Spin- and valley-polarized electrons in graphene's n = 1 Landau level at ν = 1/5 with Coulomb repulsion: bounds in the thermodynamic limit

Spin- and valley-polarized electrons are restricted to graphene's n = 1 Landau level of the infinite plane, at filling ν = 1/5. In units of the magnetic length ℓ and e²/ℓ, the potential's Fourier transform is 2πf(q)/q with f = 1, the level's form factor is F(q) exp(−q²/4) with F = 1 − (1/4) q², and a uniform background cancels the q = 0 term. Bound e, the least energy per particle of a translation-invariant state.

Bounds are rounded outwards (lower ones down, upper ones up). Gaps come from the printed numbers.

A full level has the exchange energy −X, with X = ½∫ f F² exp(−q²/2) dq ≈ 0.43083 (rounded up), and uniform Hartree–Fock has e₀ = −νX ≈ −0.0862. Fourier components b_G of the local filling add Σ b_G² U(G)/(2ν), where U is the direct minus the exchange potential. These periodic states (the crystals are triangular), averaged over translations, bound e from above. Each shows its first shells with |b_G| > 0.002, with U at the unrounded G, and r collects the other shells and the rounding.
Stripes of wave number 1.25, G ≈ 1.25, 2.50, 3.75: e₀ + (5/2)·[2·0.187²·(−0.577) + 2·0.151²·(−0.477) + 2·0.101²·(−0.295) + r] ≤ −0.261, with r ≈ −0.002.
Electron crystal, G ≈ 1.20, 2.09, 2.41: e₀ + (5/2)·[6·0.139²·(−0.557) + 6·0.067²·(−0.562) + 6·0.047²·(−0.496) + r] ≤ −0.3056, with r ≈ −0.0015.
Two-electron bubbles, G ≈ 0.85, 1.48, 1.70: e₀ + (5/2)·[6·0.137²·(−0.232) + 6·0.053²·(−0.626) + 6·0.027²·(−0.623) + r] ≤ −0.209, with r ≈ −0.01.
Three-electron bubbles, G ≈ 0.70, 1.20, 1.39: e₀ + (5/2)·[6·0.136²·0.069 + 6·0.050²·(−0.557) + 6·0.023²·(−0.616) + r] ≤ −0.124, with r ≈ −0.0128.

The pair projector on relative angular momentum m has the Fourier transform 4π L_m(q²) exp(−q²/2), with Laguerre's L_m. A positive-definite interaction costs at least its Hartree energy less its self-energy, which for that projector is ν − (−1)^m per particle. Pairs with even m don't occur, so their energies can be changed freely, and the others can be lowered. So add any pair energies w_m with w_m ≤ 0 for odd m and P(q) = f F² + 2q Σ w_m L_m(q²) ≥ 0 for q ≥ 0. Then e ≥ −X − (4/5) Σ_even w_m + (6/5) Σ_odd w_m.
With w₀, …, w₂ = −0.146, −0.068, 0, Σ w_m L_m(x) = −0.214 + 0.068 x, at x = q². An exact root count shows P ≥ 0, with a local minimum of 0.0015 at q ≈ 1.58. So e ≥ −0.43083 + (−4/5)·(−0.146) + (6/5)·(−0.068) ≥ −0.3957.
With w₀, …, w₆ = −0.328, −0.161, −0.078, −0.026, −0.008, −0.002, 0, Σ w_m L_m(x) = −0.603 + 0.437 x − 0.224 x²/2! + 0.078 x³/3! − 0.018 x⁴/4! + 0.002 x⁵/5!, at x = q². An exact root count shows P ≥ 0, with local minima of 0.00038 at q ≈ 1.24 and 0.014 at q ≈ 2.36. So e ≥ −0.43083 + (−4/5)·(−0.414) + (6/5)·(−0.189) ≥ −0.3265.

The table gives the best such bound, with w_m to six places, as more m are used, so its rows are separate certificates that can beat the more coarsely rounded working above. It also describes the dual optimum (uncertified): the rings where P = 0, which carry all its structure factor, and its pairs per particle in each channel, which would be 2/5 without correlations.
m ≤ | e ≥ | gap | first rings, q | pairs, m = 1, 3, … | time
0 | −0.4309 | 57% | – | – | 70 ms
2 | −0.3953 | 41% | 1.58 | 0 | 0.5 s
4 | −0.3337 | 13% | 1.32, 2.75 | 0, 0 | 0.3 s
6 | −0.3247 | 8.7% | 1.24, 2.38, 3.71 | 0, 0, 0 | 0.3 s
8 | −0.3233 | 8.1% | 1.22, 2.27, 3.38 | 0, 0, 0, 6×10⁻⁵ | 0.3 s
12 | −0.3233 | 8.1% | 1.22, 2.26, 3.37 | 0, 0, 0, 0.05 | 0.3 s
20 | −0.3229 | 7.9% | 1.21, 2.17, 2.67 | 0, 0, 0, 0.42 | 0.6 s
32 | −0.3228 | 7.8% | 1.20, 2.05, 2.41 | 0, 0, 0, 0.48 | 1 s
So −0.3228 ≤ e ≤ −0.3056, with the lower bound from the row m ≤ 32, whose own certificate isn't printed. Gaps are shares of e₀ − (−0.3056) = 0.2194, and include the trial state's error.

Other fillings, with m ≤ 20:
ν | e ≥ | e ≤ | best state tried
1/6 | −0.2992 | −0.2868 | electron crystal
1/4 | −0.3525 | −0.3263 | electron crystal
1/3 | −0.3890 | −0.3462 | electron crystal
2/5 | −0.4081 | −0.3544 | electron crystal
1/2 | −0.4262 | −0.3613 | electron crystal